Beyond T2 with three-electron density matrices: dichlorodifluoromethane (CCl₂F₂) with C–F1 at 2.7 Å, (6e, 6o)

The model geometry is C2v, with these bond lengths in Å: each C–F 1.33; each C–Cl 1.77. Angles: F1–C–F2 107°, Cl1–C–Cl2 111°. From there C–F1 is set to 2.7 Å, the pieces moving rigidly. H is the Coulomb Hamiltonian of 6 electrons in the 6 natural orbitals of a ¹A′ CASSCF/6-31G solution, with 26 inner orbitals (16 a′, 10 a″) kept full. This finite model is defined by its integrals in double precision, and its lower bounds say nothing about the continuum.

Orbitals (Cs labels; main atomic weights):
1 (a′): σ(C–Cl); Cl 3p 51%, C 2s 31%
2 (a″): σ(C–Cl); Cl 3p 62%, C 2p 37%
3 (a′): σ(C–F1); F1 2p 55%, C 2p 31%
4 (a′): σ*(C–F1); F1 2p 45%, C 2p 35%
5 (a′): σ*(C–Cl); Cl 3p 44%, C 2p 25%
6 (a″): σ*(C–Cl); C 2p 52%, Cl 3p 36%

The determinant Φ with occupations |222000⟩ lies at −1155.2581 hartree. E is H's lowest singlet eigenvalue, in millihartree (mEh) from there, and −E will be called the correlation energy. How much of the gap that the two-electron conditions leave do the four three-electron conditions close, and which of them matter?

Energy bounds are rounded outwards (lower ones down, upper ones up). The gaps and percentages that follow come from the printed numbers, except the last sentence's shares, which are rounded to add up to 100%.

⟨H⟩ is linear in the one- and two-electron density matrices (the moments), so its minimum under conditions that every state obeys is a lower bound, here certified in interval arithmetic. The minimizing moments are called the optimum. With annihilators a, occupations n = a†a and their total N, ⟨B†B⟩ ≥ 0 for any linear combination B of monomials aa (D), a†a† (Q) or a†a (G). For aaa (T1) or a†aa (T2), the three-electron terms cancel in ⟨B†B + BB†⟩ ≥ 0. The moments are spin-invariant, and obey the sum rules ⟨X(N − 6)⟩ = ⟨XS_z⟩ = 0 for X = 1 or a†a.

Full CI (95 ¹A′ functions) gives a state Ψ with the leading weights |222000⟩ 0.638, |220200⟩ 0.325, |112011⟩ 0.0079, |202002⟩ 0.0048, |022020⟩ 0.0042, |110211⟩ 0.0041. Ψ proves E ≤ −242.2265 and is numerically exact, so a lower bound's gap to that is its own slack. With two-electron moments alone:
conditions | E ≥ | gap | gap over −E | seconds
DQG | −250.64 | 8.4135 | 3.5% | 0.07
DQG+T1 | −243.850 | 1.6235 | 0.67% | 0.1
DQG+T1+T2 | −242.512 | 0.2855 | 0.12% | 0.6

T1 and T2 each ask only that a sum of two squares be positive. With three-electron moments as further unknowns, each square can be held positive alone: ⟨B†B⟩ ≥ 0 for B of type aaa (D3) and a†a†a† (Q3), which add up to T1, and a†aa (E3) and a†a†a (F3), which add up to T2. The sum rules, now also with X = a†a†aa, tie the 20 electron triples to the 15 pairs. The unknowns grow from 204 to 1,579, and the new conditions are matrices of these sizes, by spatial symmetry.
operators | a′ | a″
D3, Q3, spin 1/2 | 36 | 34
D3, Q3, spin 3/2 | 8 | 12
E3, F3, spin 1/2 | 112 | 104
E3, F3, spin 3/2 | 44 | 46

Each line below adds some of them to DQG+T1+T2. An eigenvalue is the least value of a condition's mean square over B with coefficients of norm 1, and the last column has those below −10⁻⁵ of the conditions left out, at the optimum found. That optimum is uncertified. Its three-electron moments do not enter ⟨H⟩ and need not be unique, so one violated inequality can sometimes be mended at no cost, even where the whole condition cannot.
added | E ≥ | gap over −E | share of the DQG+T1+T2 gap closed | seconds | eigenvalues
D3 and Q3 | −242.501 | 0.11% | 3.9% | 3.4 | E3 −0.0024, F3 −0.0025
E3 | −242.2739 | 0.020% | 83% | 4.0 | D3 −0.00002, Q3 −0.00018, F3 −0.00028
F3 | −242.2693 | 0.018% | 85% | 4.3 | D3 −0.00021, Q3 −0.00001, E3 −0.00034
E3 and F3 | −242.2339 | 0.0031% | 97% | 5.2 | –
all four | −242.2333 | 0.0028% | 98% | 5.4 | –

With D3 and Q3, the optimum violates F3, for example on orbitals 1, 2 [σ(C–Cl)], 3 [σ(C–F1)], 4 [σ*(C–F1)] and 5 [σ*(C–Cl)]. Take B₁ = a†₄↑a†₅↑a₃↑, B₂ = a†₃↓a†₅↑a₄↓, B₃ = a†₁↑a†₁↓a₅↓ and B₄ = a†₂↑a†₂↓a₅↓.
rounded mean of | Ψ | optimum
B₁†B₁ = n₃↑(1−n₄↑)(1−n₅↑) = n₃↑ − n₃↑n₄↑ − n₃↑n₅↑ + n₃↑n₄↑n₅↑ | 0.64827 | 0.64814
B₂†B₂ = (1−n₃↓)n₄↓(1−n₅↑) | 0.33079 | 0.33052
B₃†B₃ = (1−n₁↑)(1−n₁↓)n₅↓ | 0.00670 | 0.00671
B₄†B₄ = (1−n₂↑)(1−n₂↓)n₅↓ | 0.00361 | 0.00351
B₁†B₂ = (1−n₅↑)a†₃↑a†₃↓a₄↓a₄↑ | −0.46193 | −0.46149
B₁†B₃ = a†₃↑a₅↑a₄↑a†₁↑a†₁↓a₅↓ = a†₁↑a†₁↓a†₃↑a₅↓a₅↑a₄↑ | 0.00015 | −0.00043
B₁†B₄ = a†₃↑a₅↑a₄↑a†₂↑a†₂↓a₅↓ = a†₂↑a†₂↓a†₃↑a₅↓a₅↑a₄↑ | −0.00012 | 0.00085
B₂†B₃ = a†₄↓a₅↑a₃↓a†₁↑a†₁↓a₅↓ = a†₁↑a†₁↓a†₄↓a₅↓a₅↑a₃↓ | −0.00010 | −0.00003
B₂†B₄ = a†₄↓a₅↑a₃↓a†₂↑a†₂↓a₅↓ = a†₂↑a†₂↓a†₄↓a₅↓a₅↑a₃↓ | 0.00012 | 0.00070
B₃†B₄ = n₅↓a†₂↑a†₂↓a₁↓a₁↑ | 0.00446 | 0.00451
For B = 5B₁ + 7B₂ + 7B₃ − 11B₄, the last column gives ⟨B†B⟩ = 25×0.64814 + 49×0.33052 + 49×0.00671 + 121×0.00351 − 70×0.46149 − 70×0.00043 − 110×0.00085 − 98×0.00003 − 154×0.00070 − 154×0.00451 = −0.08070, against 0.15405 in Ψ. T2 lets this pass, because the optimum's ⟨BB†⟩ is about 164, which makes up for it. Imposing this 4×4 block alone gains next to nothing.

The optima can be compared with Ψ. In this selection, n with no arrow counts both spins, and S is an orbital's spin.
rounded mean of | Ψ | all four | DQG+T1+T2 | DQG
n₁ | 1.969 | 1.969 | 1.969 | 1.963
n₂ | 1.961 | 1.961 | 1.960 | 1.954
n₃ | 1.323 | 1.323 | 1.323 | 1.328
n₄ | 0.677 | 0.677 | 0.677 | 0.672
n₅ | 0.037 | 0.037 | 0.037 | 0.042
n₆ | 0.033 | 0.033 | 0.034 | 0.042
a†₄↑a†₄↓a₃↓a₃↑ | −0.469 | −0.469 | −0.469 | −0.471
a†₆↑a†₆↓a₂↓a₂↑ | −0.085 | −0.085 | −0.085 | −0.091
a†₅↑a†₅↓a₁↓a₁↑ | −0.080 | −0.080 | −0.080 | −0.099
S₅·S₆ | −0.009 | −0.009 | −0.009 | −0.008
S₁·S₂ | −0.009 | −0.009 | −0.009 | −0.009

So −242.2333 ≤ E ≤ −242.2265. The three-electron conditions divide the gap by about 0.2855/0.0068 = 42, for 9.0 times the run time. What is left is the sum of the certificate's squares in Ψ. In the one found, before rounding, F3 holds 54%, E3 holds 40%, D3 holds 3% and Q3 holds 3%.